Three Coulomb attractions of strengths 4, 1 and 6 between masses 3, 4 and 6

In the 3D continuum (ħ = 1), three particles with masses 3, 4 and 6 have
H = p₁²/6 + p₂²/8 + p₃²/12 − 4/r₁₂ − 1/r₁₃ − 6/r₂₃.
E is the bottom of the spectrum at zero total momentum.

Final and intermediate bounds are rounded outwards (lower ones down, upper ones up), with their coefficients rounded in the safe direction and the minima after the result to the nearest. Gaps come from the printed bounds.

1. Pairs. If the momentum k is conjugate to a separation r, then ak² − g/r is a hydrogen atom, so at least −g²/(4a). A sum of such terms is at least the sum of their minima. If each particle splits its kinetic energy equally among its pairs, they get a = 7/48, 1/8, 5/48, and E ≥ −(16/(7/48) + 1/(1/8) + 36/(5/48))/4 = −4054/35 ≥ −115.83.

2. Pairs at zero total momentum. Each of these momenta is conjugate to its pair's separation, and is squared using p₁ + p₂ + p₃ = 0:
k₁₂ = 0.8p₁ − p₂/5, k₁₂² = 0.8p₁² + p₂²/5 − 0.16p₃²
k₁₃ = 0.8p₁ − p₃/5, k₁₃² = 0.8p₁² − 0.16p₂² + p₃²/5
k₂₃ = 0.46p₂ − 0.54p₃, k₂₃² = −0.2484p₁² + 0.46p₂² + 0.54p₃²
The kinetic energy is at least 0.214k₁₂² + 0.0552k₁₃² + 0.197k₂₃², term by term:
p₁²: 0.8·0.214 + 0.8·0.0552 − 0.2484·0.197 ≤ 1/6
p₂²: 0.2·0.214 − 0.16·0.0552 + 0.46·0.197 ≤ 1/8
p₃²: −0.16·0.214 + 0.2·0.0552 + 0.54·0.197 ≤ 1/12
So E ≥ −(16/0.214 + 1/0.0552 + 36/0.197)/4 ≥ −68.91.

3. Local energy. The positive ψ = exp(−48r₁₂/7 − 2r₁₃ − 14.4r₂₃) cancels every 1/r, and by Barta's inequality E is at least the least value of
Hψ/ψ = −96/7 − 1 − 43.2 − (32/7)·cos θ₁ − (864/35)·cos θ₂ − 4.8·cos θ₃,
where θᵢ is the triangle's angle at i. With unit vectors eᵢ along the opposite sides, taken round the triangle, Σ wᵢ cos θᵢ = w₁w₂w₃(Σ 1/wᵢ² − |Σ eᵢ/wᵢ|²)/2. Dropping the square leaves ((864/35)·4.8/(32/7) + (864/35)·(32/7)/4.8 + 4.8·(32/7)/(864/35))/2 ≈ 25.160. So E ≥ −83.08.

4. A trial state. Any state's mean energy bounds E from above. Put r₁₂ = x + y, r₁₃ = x + z, r₂₃ = y + z, with volume r₁₂r₁₃r₂₃ dx dy dz. For the weight exp(−αx − βy − γz), let Π = αβγ. In units of 1/Π³, the overlap (the integral of 1) is 2(α + β + γ)(αβ + αγ + βγ) − 4Π, and the integral of 1/r₁₂ is 2α²β² + (α + β + γ)Π. By parts, ψ = e^(−F) has ⟨p²⟩ = ⟨∇²F⟩/2. Take ψ = exp(−3r₁₂/2 − r₁₃ − 7r₂₃/2).
ψ² has (α, β, γ) = (5, 10, 9), Π = 450 and overlap 2·24·185 − 4·450 = 7080. 1/r₁₂ gives 2·50² + 10800 = 15800, 1/r₁₃ gives 2·45² + 10800 = 14850 and 1/r₂₃ gives 2·90² + 10800 = 27000.
Then p₁² gives (3/2)·15800 + 14850 = 38550, p₂² gives (3/2)·15800 + (7/2)·27000 = 118200 and p₃² gives 14850 + (7/2)·27000 = 109350. The kinetic energy is (1/6)·38550 + (1/8)·118200 + (1/12)·109350 = 60625/2 and the net attraction is 4·15800 + 14850 + 6·27000 = 240050.
Multiplying the exponents by λ gives ⟨H⟩ ≤ 4.2815λ² − 33.905λ. At λ ≈ 3.959, E ≤ −33.905²/(4·4.2815) ≤ −67.12.

Result: −68.91 ≤ E ≤ −67.12. Relative to the trial state's total binding, 67.12, the gaps are 72.6% (equal shares), 2.7% (tuned shares) and 23.8% (local energy). A large basis gives −67.38 (uncertified), 1.53 above the lower bound and 0.26 below the upper.

In the trial state at λ = 3.959, ⟨p₁²⟩ ≈ 85.342, ⟨p₂²⟩ ≈ 261.67 and ⟨p₃²⟩ ≈ 242.08. The pair terms of step 2 then average:
12: 0.214·81.875 − 4·8.8351 ≈ −17.82, against the minimum −18.69
13: 0.0552·74.822 − 8.3038 ≈ −4.17, against the minimum −4.53
23: 0.197·229.89 − 6·15.098 ≈ −45.30, against the minimum −45.69

Second case. Three particles with masses 3, 4 and 6 have
H = p₁²/6 + p₂²/8 + p₃²/12 − 4/r₁₂ − 3/r₁₃ − 1/r₂₃.

1. Pairs. If each particle splits its kinetic energy equally among its pairs, they get a = 7/48, 1/8, 5/48, and E ≥ −(16/(7/48) + 9/(1/8) + 1/(5/48))/4 = −1674/35 ≥ −47.83.

2. Pairs at zero total momentum.
k₁₂ = 0.43p₁ − 0.57p₂, k₁₂² = 0.43p₁² + 0.57p₂² − 0.2451p₃²
k₁₃ = 0.42p₁ − 0.58p₃, k₁₃² = 0.42p₁² − 0.2436p₂² + 0.58p₃²
k₂₃ = p₂/2 − p₃/2, k₂₃² = −p₁²/4 + p₂²/2 + p₃²/2
The kinetic energy is at least 0.241k₁₂² + 0.188k₁₃² + 0.0664k₂₃², term by term:
p₁²: 0.43·0.241 + 0.42·0.188 − (1/4)·0.0664 ≤ 1/6
p₂²: 0.57·0.241 − 0.2436·0.188 + (1/2)·0.0664 ≤ 1/8
p₃²: −0.2451·0.241 + 0.58·0.188 + (1/2)·0.0664 ≤ 1/12
So E ≥ −(16/0.241 + 9/0.188 + 1/0.0664)/4 ≥ −32.34.

3. Local energy. The positive ψ = exp(−48r₁₂/7 − 6r₁₃ − 2.4r₂₃) cancels every 1/r, and by Barta's inequality E is at least the least value of
Hψ/ψ = −96/7 − 9 − 1.2 − (96/7)·cos θ₁ − (144/35)·cos θ₂ − 2.4·cos θ₃,
where θᵢ is the triangle's angle at i. With unit vectors eᵢ along the opposite sides, taken round the triangle, Σ wᵢ cos θᵢ = w₁w₂w₃(Σ 1/wᵢ² − |Σ eᵢ/wᵢ|²)/2. Here that vector's length is at least 5/12 − 7/96 − 35/144 ≥ 0, so the cosine terms are largest on a line with particle 3 in the middle, where they give 96/7 + 144/35 − 2.4 = 108/7. So E ≥ −39.35.

4. A trial state. Take ψ = exp(−2r₁₂ − 2r₁₃ − 3r₂₃/2).
ψ² has (α, β, γ) = (8, 7, 7), Π = 392 and overlap 2·22·161 − 4·392 = 5516. 1/r₁₂ gives 2·56² + 8624 = 14896, 1/r₁₃ gives 2·56² + 8624 = 14896 and 1/r₂₃ gives 2·49² + 8624 = 13426.
Then p₁² gives 2·14896 + 2·14896 = 59584, p₂² gives 2·14896 + (3/2)·13426 = 49931 and p₃² gives 2·14896 + (3/2)·13426 = 49931. The kinetic energy is (1/6)·59584 + (1/8)·49931 + (1/12)·49931 = 487991/24 and the net attraction is 4·14896 + 3·14896 + 13426 = 117698.
Multiplying the exponents by λ gives ⟨H⟩ ≤ 3.6862λ² − 21.337λ. At λ ≈ 2.894, E ≤ −21.337²/(4·3.6862) ≤ −30.87.

Result: −32.34 ≤ E ≤ −30.87. Relative to the trial state's total binding, 30.87, the gaps are 54.9% (equal shares), 4.8% (tuned shares) and 27.5% (local energy). A large basis gives −31.04 (uncertified).

Since ⟨k²⟩ ≥ ⟨1/r⟩², step 2 also shows that the true ground state has Σ a(⟨1/r⟩ − g/(2a))² ≤ 32.34 − 30.87 = 1.47. Hence
⟨1/r₁₂⟩ lies within √(1.47/0.241) of 4/(2·0.241), so between 5.82 and 10.77; the trial state has 7.82.
⟨1/r₁₃⟩ lies within √(1.47/0.188) of 3/(2·0.188), so between 5.18 and 10.78; the trial state has 7.82.
⟨1/r₂₃⟩ lies within √(1.47/0.0664) of 1/(2·0.0664), so between 2.82 and 12.24; the trial state has 7.04.

Third case. Three particles with masses 3, 4 and 6 have
H = p₁²/6 + p₂²/8 + p₃²/12 − 4/r₁₂ − 3/r₁₃ − 3/r₂₃.

1. Pairs. If each particle splits its kinetic energy equally among its pairs, they get a = 7/48, 1/8, 5/48, and E ≥ −(16/(7/48) + 9/(1/8) + 9/(5/48))/4 = −2346/35 ≥ −67.03.

2. Pairs at zero total momentum.
k₁₂ = 0.56p₁ − 0.44p₂, k₁₂² = 0.56p₁² + 0.44p₂² − 0.2464p₃²
k₁₃ = 0.6p₁ − 0.4p₃, k₁₃² = 0.6p₁² − 0.24p₂² + 0.4p₃²
k₂₃ = p₂/2 − p₃/2, k₂₃² = −p₁²/4 + p₂²/2 + p₃²/2
The kinetic energy is at least 0.201k₁₂² + 0.15k₁₃² + 0.145k₂₃², term by term:
p₁²: 0.56·0.201 + 0.6·0.15 − (1/4)·0.145 ≤ 1/6
p₂²: 0.44·0.201 − 0.24·0.15 + (1/2)·0.145 ≤ 1/8
p₃²: −0.2464·0.201 + 0.4·0.15 + (1/2)·0.145 ≤ 1/12
So E ≥ −(16/0.201 + 9/0.15 + 9/0.145)/4 ≥ −50.42.

3. Local energy. The positive ψ = exp(−48r₁₂/7 − 6r₁₃ − 7.2r₂₃) cancels every 1/r, and by Barta's inequality E is at least the least value of
Hψ/ψ = −96/7 − 9 − 10.8 − (96/7)·cos θ₁ − (432/35)·cos θ₂ − 7.2·cos θ₃,
where θᵢ is the triangle's angle at i. Dropping the square leaves ((96/7)·(432/35)/7.2 + (96/7)·7.2/(432/35) + (432/35)·7.2/(96/7))/2 = 23269/1225. So E ≥ −52.51.

4. A trial state. Take ψ = exp(−2r₁₂ − 2r₁₃ − 5r₂₃/2).
ψ² has (α, β, γ) = (8, 9, 9), Π = 648 and overlap 2·26·225 − 4·648 = 9108. 1/r₁₂ gives 2·72² + 16848 = 27216, 1/r₁₃ gives 2·72² + 16848 = 27216 and 1/r₂₃ gives 2·81² + 16848 = 29970.
Then p₁² gives 2·27216 + 2·27216 = 108864, p₂² gives 2·27216 + (5/2)·29970 = 129357 and p₃² gives 2·27216 + (5/2)·29970 = 129357. The kinetic energy is (1/6)·108864 + (1/8)·129357 + (1/12)·129357 = 360747/8 and the net attraction is 4·27216 + 3·27216 + 3·29970 = 280422.
Multiplying the exponents by λ gives ⟨H⟩ ≤ 4.9510λ² − 30.788λ. At λ ≈ 3.109, E ≤ −30.788²/(4·4.9510) ≤ −47.86.

Result: −50.42 ≤ E ≤ −47.86. Relative to the trial state's total binding, 47.86, the gaps are 40.1% (equal shares), 5.3% (tuned shares) and 9.7% (local energy). A large basis gives −47.92 (uncertified).

Since ⟨k²⟩ ≥ ⟨1/r⟩², step 2 also shows that the true ground state has Σ a(⟨1/r⟩ − g/(2a))² ≤ 50.42 − 47.86 = 2.56. Hence
⟨1/r₁₂⟩ lies within √(2.56/0.201) of 4/(2·0.201), so between 6.38 and 13.52; the trial state has 9.29.
⟨1/r₁₃⟩ lies within √(2.56/0.15) of 3/(2·0.15), so between 5.8 and 14.2; the trial state has 9.29.
⟨1/r₂₃⟩ lies within √(2.56/0.145) of 3/(2·0.145), so between 6.1 and 14.6; the trial state has 10.2.